The equation of state of the Hubbard model on a two-dimensional net with hexagons and two sites per cell

Spin-½ electrons move on an infinite two-dimensional lattice with sites A and B in each cell. Each cell's bonds, with the far end's cell offset in brackets, are of two types:
  α: A–B, B–A(1,0)
  β: A–A(1,1)
Coordination numbers are 4 for A, and 2 for B.

  H = −Σ_bonds t T_ij + Σ_sites U d_i,

with T_ij = Σ_σ (c†_iσ c_jσ + h.c.), n_i = n_i↑ + n_i↓ and d_i = n_i↑ n_i↓. Here t = 1 and U = 6. Let e(n) be the ground-state energy per site at n electrons per site. What do bounds on it prove about the chemical potential, the charge gap at n = 1/2 and phase separation?

Bounds are rounded outwards (lower ones down, upper ones up), and the lines' intercepts down. Percentages come from the printed numbers.

Lower bounds come from Anderson's argument. In a symmetry-averaged state equivalent terms have equal means, so one cell of H − μ Σ n_i has the same mean as any cluster operator h with the same total coefficient for each type of term. That mean is at least the lowest level of h over all particle numbers. The coefficients are optimized on the sites A00 B00 A10 A11, and then on A00 B00 A10 B10 A11 B11 A21 B21, there with T_ij and S_i·S_j allowed on further pairs (S_i the spin at i), in 6 s a point. Sites are named by position, so B10 is site B of cell (1,0). Upper bounds are from mean-field states or strips in matrix-product states of bond dimension up to 64. The gap between the two is given relative to the energy that the upper bound gains over uncorrelated sites, filled at random so as to minimize just the on-site terms.

At n = 1/2, with sites numbered from 1 as listed, the coefficients on four sites, at μ = −0.8, round to
  h = −1.29 T_12 − 0.71 T_23 − T_14 + 4.02 d_1 + 0.68 d_3 + 1.3 d_4 + 6 d_2 + 0.69 n_1 − 0.05 n_3 + 0.16 n_4 + 0.8 n_2.
With 0, 1, 2, … electrons the lowest levels are about 0.00, −1.16, −1.787, −1.785, −1.43, 0.10, 2.24, 7.69, 15.20. The proved minimum gives e ≥ [−1.7866 − 0.8]/2 ≥ −1.294.

The table's other lower bounds, including all those on 8 sites, come from separate certificates that are not shown. Unless stated otherwise, what follows uses the better lower bound in each row. Each certificate holds at every density, as a line of slope μ below e(n).
n | lower bound, 4 sites | lower bound, 8 sites | upper bound | uncorrelated sites | gap | the better bound's line
1/4 | −0.780 | −0.757 | −0.575 | 0 | 32% | −0.101 − 2.624n
1/2 | −1.294 | −1.081 | −0.812 | 0 | 33% | −0.818 − 0.527n
3/4 | −1.366 | −1.129 | −0.780 | 0 | 45% | −1.318 + 0.251n
1 | −1.028 | −0.768 | −0.481 | 0 | 60% | −3.763 + 2.995n
5/4 | 0.134 | 0.371 | 0.721 | 1.500 | 45% | −6.623 + 5.595n
Exactly, e(0) = 0 and e(2) = 6.

Since e is convex, its slopes on either side of n lie between those of any chords to a lower and a higher density. The best chords give:
  n = 1/4: μ ≥ (−0.757 − 0)/0.25 ≥ −3.03 and μ ≤ (−0.812 + 0.757)/0.25 ≤ −0.22
  n = 1/2: μ ≥ (−1.081 + 0.575)/0.25 ≥ −2.03 and μ ≤ (−0.481 + 1.081)/0.5 ≤ 1.20
  n = 3/4: μ ≥ (−1.129 + 0.575)/0.5 ≥ −1.11 and μ ≤ (−0.481 + 1.129)/0.25 ≤ 2.60
  n = 1: μ ≥ (−0.768 + 0.812)/0.5 ≥ 0.08 and μ ≤ (0.721 + 0.768)/0.25 ≤ 5.96
  n = 5/4: μ ≥ (0.371 + 0.481)/0.25 ≥ 3.40 and μ ≤ (6 − 0.371)/0.75 ≤ 7.51
The charge gap at n = 1/2, the jump of the slope, is at most 1.20 + 2.03 = 3.23. Chords cannot show that it is positive.

If two densities coexist, e is linear between them. That rules out these pairs, and any that enclose them:
  0 and 1/2: mixed with weights 1/2 and 1/2, they have energy at least −0.541, but e(1/4) ≤ −0.575;
  1/4 and 1: mixed with weights 2/3 and 1/3, they have energy at least −0.761, but e(1/2) ≤ −0.812;
  3/4 and 5/4: mixed with weights 1/2 and 1/2, they have energy at least −0.379, but e(1) ≤ −0.481;
  1 and 2: mixed with weights 3/4 and 1/4, they have energy at least 0.924, but e(5/4) ≤ 0.721.

At a given μ the density minimizes e − μn. A line a + sn and a trial value Φ of e − μn then require a + (s − μ)n ≤ Φ.
  At μ = −1 the state with n = 1/4 reaches −0.325, so n ≥ (−0.325 + 0.101)/(−2.624 + 1) ≥ 0.13 and n ≤ (−0.325 + 1.318)/(0.251 + 1) ≤ 0.80.
  At μ = 0.5 the state with n = 3/4 reaches −1.155, so n ≥ (−1.155 + 0.101)/(−2.624 − 0.5) ≥ 0.33 and n ≤ (−1.155 + 3.763)/(2.995 − 0.5) ≤ 1.05.
  At μ = 2.5 the state with n = 1 reaches −2.981, so n ≥ (−2.981 + 1.318)/(0.251 − 2.5) ≥ 0.73 and n ≤ (−2.981 + 6.623)/(5.595 − 2.5) ≤ 1.18.
  At μ = 4 the state with n = 1 reaches −4.481, so n ≥ (−4.481 + 1.318)/(0.251 − 4) ≥ 0.84 and n ≤ (−4.481 + 6.623)/(5.595 − 4) ≤ 1.35.